BC¹⁰⁺ at a bond length of 3, lowest π state: a short moment bootstrap, with its complete proof

An electron moves around two fixed nuclei on the z axis: A, of charge 6, at z = −1.5, and B, of charge 5, at z = 1.5. Its distances are a from A and b from B. E is the lowest level with angular momentum 1 about the z axis. In atomic units, without the constant Coulomb energy between A and B,
  H = −∇²/2 + V, with V = −6/a − 5/b.
A large variational calculation gives a computed E, which guides the searches but is not used in the proofs. The task is to bound E from both sides without a basis set, by a proof that can be checked by hand.

Use the prolate spheroidal coordinates λ = (a + b)/3 and μ = (a − b)/3, and let p = λ² − μ², so that λ ≥ 1, −1 ≤ μ ≤ 1 and V = 2μ/(3p) − 22λ/(3p). The lowest state is unique and has no nodes beyond those that its symmetry forces, so it is χ times a function of λ and μ, where χ = x + iy. As ∇²χ = 0, ∇²(χf) = χΔf, where Δf = ∇²f + 2∇χ·∇f/χ. Then
  |∇λ|² = 4(λ² − 1)/(9p), |∇μ|² = 4(1 − μ²)/(9p), ∇λ·∇μ = 0, Δλ = 16λ/(9p), Δμ = −16μ/(9p).

Let ψ be the lowest state, ⟨X⟩ the mean of X with weight |ψ|², and g = ∇ ln(ψ/χ). For any function f, ⟨f(H − E)⟩ = 0, which after integrating by parts reads
  ⟨f|g|²/2 + f(V − E) − Δf/4⟩ = 0.
For any vector field Y, integrating by parts gives
  ⟨Y·g + div Y/2⟩ = 0,
where div includes the weight |χ|², so that div(h∇v) = ∇h·∇v + hΔv. Here Y and ∇f must stay bounded near the charges, have no jumps, and grow at most like a power, so that no boundary term is left. The bootstrap keeps a few of these identities, forgets that they come from a wave function, and allows any probability distribution of the configuration and of g that satisfies them. The bound is the lowest energy of any allowed distribution. An identity that this distribution already satisfies can't improve it alone. One that it violates may not either, if other distributions tie with it. To prove a bound, add the identities with multipliers, so that f and Y become sums. Completing the square in g gives
  ⟨f(V − E) − Δf/4 + div Y/2 − |Y|²/(2f)⟩ ≤ 0, provided that f ≥ 0.
So if the function in these brackets is nowhere negative with E₀ in place of E, then (E − E₀)⟨f⟩ ≥ 0, and E ≥ E₀. “Proved” means that this was verified rigorously for all configurations by Bernstein subdivision. Proved bounds are rounded outwards, the window comes from the printed bounds, and its percentage is rounded up. Limits are for ε → 0⁺, and a vanishing probability can still add to a mean that is large there. The distributions are rounded, so they meet even the kept identities only to within about 3% of their terms.

Each round scans a list of 13 simple identities for single additions, taking each f with its matching Y. It also looks for groups, by adding all the identities up to some degree and, if they gain, dropping the least useful in turn. It sets aside additions that gain too little, are numerically doubtful, or would bring more than 6 new identities or 10 in all. Of the rest it keeps the one with the largest estimate of ln(old gap/new gap)/(n + 1), even if another has a better bound. Here n is the number of identities added, and the gap is to the computed E. Any other additions shown are picked afterwards, and only if their bounds are worse and don't nearly tie. The tests on the distributions also come afterwards, and play no part in the choice.

Start with (1) and (2):
  (1) f = 1: ⟨|g|²⟩/2 + 2⟨μ/p⟩/3 − 22⟨λ/p⟩/3 − E = 0.
  (2) Y = ∇λ: ⟨∇λ·g⟩ + 8⟨λ/p⟩/9 = 0.
With f = 1 and Y = 9∇λ, E ≥ −18 is proved.
The allowed distribution with the lowest energy is about this one (computed), which no wave function has:
  probability 1 at λ = 1/ε + 1, μ = 0 (far away, in the midplane), with g = −9∇λ
  probability 9ε at λ = 1, μ = ε − 1 (at A), with g = −9∇λ

Round 1. Some of the candidate identities, tested on this distribution with E = −18:
  (3) Y = ∇μ: ⟨∇μ·g⟩ − 8⟨μ/p⟩/9 = 0.
    Here the left side is 0 + 4.00 ≈ 4.00.
  (4) Y = μ∇λ: ⟨μ∇λ·g⟩ + 8⟨λμ/p⟩/9 = 0.
    Here the left side is 0 − 4.00 ≈ −4.00.
  (5) Y = μ∇μ: ⟨μ∇μ·g⟩ + 2⟨1/p⟩/9 − 10⟨μ²/p⟩/9 = 0.
    Here the left side is 0 + 1.00 − 5.00 ≈ −4.00.
  (6) Y = λ∇μ: ⟨λ∇μ·g⟩ − 8⟨λμ/p⟩/9 = 0.
    Here the left side is 0 + 4.00 ≈ 4.00.
Adding identities to those kept so far would give (computed):
  (3): E ≥ −15.1
  (4): no gain (meaning under about 1% of what is left to gain)
  (5): E ≥ −6.6
  (6): E ≥ −15.4
Keep (5). With f = 1 and Y = 4.9∇λ − 5μ∇μ, E ≥ −6.62 is proved.
The allowed distribution with the lowest energy is about this one (computed), which no wave function has:
  probability 1 at λ = 1.22, μ = −0.8 (0.63 from A), with g = −4.9∇λ − 4∇μ

Round 2. Some of the candidate identities, tested on this distribution with E = −6.62:
  (7) f = μ²: ⟨μ²|g|²⟩/2 − 2⟨1/p⟩/9 + 10⟨μ²/p⟩/9 − 22⟨λμ²/p⟩/3 + 2⟨μ³/p⟩/3 − E⟨μ²⟩ = 0.
    Here the left side is 2.93 − 0.26 + 0.84 − 6.75 − 0.40 + 4.24 ≈ 0.60.
  (8) Y = μ²∇λ: ⟨μ²∇λ·g⟩ + 8⟨λμ²/p⟩/9 = 0.
    Here the left side is −0.802 + 0.818 ≈ 0.016.
  (3) as above.
    Here the left side is −0.754 + 0.838 ≈ 0.084.
  (4) as above.
    Here the left side is 1.00 − 1.02 ≈ −0.02.
  (6) as above.
    Here the left side is −0.92 + 1.02 ≈ 0.10.
Adding identities to those kept so far would give (computed):
  (7) and (8): E ≥ −6.31
  (3): E ≥ −6.49
  (4): no gain
  (6): E ≥ −6.50
Keep (7) and (8). Leaving one of them out would give, for example (computed):
  (7) alone: E ≥ −6.54
  (8) alone: no gain
With none left out, the optimum is near f = 1 + 0.889μ² and Y = (4.77 + 4.24μ²)∇λ − 7.25μ∇μ.
The search goes on, and adds identities in two more rounds. A short proof is then sought for each round in turn, from the last back, and this is the latest round that gives one. The best bound proved along the way, by Bernstein subdivision, is E ≥ −6.205, with f = 1 + 1.33λ − 1.28μ + 0.732μ² and Y = (4.662 + 7λ − 6.5μ + 2.7μ²)∇λ + (4.8λ − 12.95μ)∇μ.

No short proof is found for E₀ = −6.33 or −6.37, so settle for E₀ = −6.4. Try larger and larger scales for the multipliers, rounding them to whole numbers one at a time and optimizing the rest again. The shortest proof found has f = 8 + 7μ² and Y = (38 + 34μ²)∇λ − 58μ∇μ. Then
  Δf = 56(1 − 5μ²)/(9p)
  div Y = −8(29 − 76λ − 145μ² − 68λμ²)/(9p)
  |Y|² = 4(38 + 34μ²)²(λ² − 1)/(9p) + 13456μ²(1 − μ²)/(9p)
  U = f(V − E₀) − Δf/4 + div Y/2 = 2(144p(8 + 7μ²) − 5(65 + 112λ − 24μ − 325μ² + 95λμ² − 21μ³))/(45p)
No term of f is negative, so it remains to show that 2fU ≥ |Y|². Multiply by D = 45(λ² − μ²), which is positive:
  2DU = −1300 − 2240λ + 480μ + 4608λ² + 1892μ² − 1900λμ² + 420μ³ + 4032λ²μ² − 4032μ⁴
  D|Y|² = −28880 + 28880λ² + 15600μ² + 51680λ²μ² − 90400μ⁴ + 23120λ²μ⁴
  N = D(2fU − |Y|²) = 18480 − 17920λ + 3840μ + 7984λ² − 9564μ² − 30880λμ² + 6720μ³ + 12832λ²μ² + 71388μ⁴ − 13300λμ⁴ + 2940μ⁵ + 5104λ²μ⁴ − 28224μ⁶
N/(Df²) is lowest near λ = 1.3, μ = −0.69, so try simple squares, including some that are small there, along with factors that can't be negative in any configuration, and choose among them by linear programming:
  N = 6726(1 − 2μ²)²(1 − μ²) + 5(180 + 308μ² + 133μ⁴)(5 − 4λ)²/2 + 5(192 + 35μ⁴)(2 + 3μ)²/3 + 8(98 + 37μ²)(λ² − 1) + (1 − μ²)(8 + 80λ + 216λ²μ² + 1845μ⁴) + 2240μ²(1 + μ)³ + 2815μ⁴/6
In the final forms, every term is a product of squares and of factors that are nonnegative in the allowed ranges, so N ≥ 0 everywhere, and E ≥ −6.4.

For an upper bound, try ψ = χP exp(−S), with S = αλ and P a polynomial. With the parameters optimized (computed), a constant polynomial gives −4.904. Add up to three more terms, one at a time, for as long as each closes at least 5% of the gap to the computed E and leaves the working short.
For the first of them, 10 candidates are tried. The best, and a few of those that do clearly worse, would give:
  μ⁴: −5.608
  λμ: −5.240
  μ²: −5.521
  λ³: −4.904
  λμ²: −5.519
Keep μ⁴.
The other nine are tried for the next term, and are listed in the same way:
  μ²: −5.640
  λ: −5.608
  μ³: −6.093
  λ³: −5.608
  λ²μ²: −5.638
Keep μ³.
The other eight are tried for the next term, and are listed in the same way:
  μ: −6.106
  λ²: −6.093
  μ²: −6.107
  λ: −6.093
Keep μ².

Take S = 14λ/3 and P = 1 + 14μ⁴ − 15μ³ + 3μ². By the variational principle E ≤ ⟨WP² + |∇P|²/2⟩/⟨P²⟩, where ⟨X⟩ is now the mean of X with weight |χ|² exp(−2S). Here
  W = V + ΔS/2 − |∇S|²/2 = 2(196 − 129λ + 27μ − 196λ²)/(81p)
  P² = 1 + 6μ² − 30μ³ + 37μ⁴ − 90μ⁵ + 309μ⁶ − 420μ⁷ + 196μ⁸
  |∇P|²/2 = 2(36μ² − 540μ³ + 2661μ⁴ − 4500μ⁵ + 439μ⁶ + 5040μ⁷ − 3136μ⁸)/(9p)
The volume element times |χ|² is proportional to (1 − μ²)(λ² − 1)(λ² − μ²), with μ from −1 to 1 and λ from 1 to ∞. Every integrand is then a polynomial times exp(−kλ), and the integrals Aₙ of λⁿ exp(−kλ) obey Aₙ = A₀ + nAₙ₋₁/k.
With the exact means, ⟨P²⟩ ≈ 17.91349 and ⟨WP² + |∇P|²/2⟩ ≈ −109.3441, which proves E ≤ −6.104.

Together, −6.4 ≤ E ≤ −6.104, a window of 0.296. The continuum for this symmetry starts at 0, so the state is bound, and the window is at most 4.9% of its binding energy.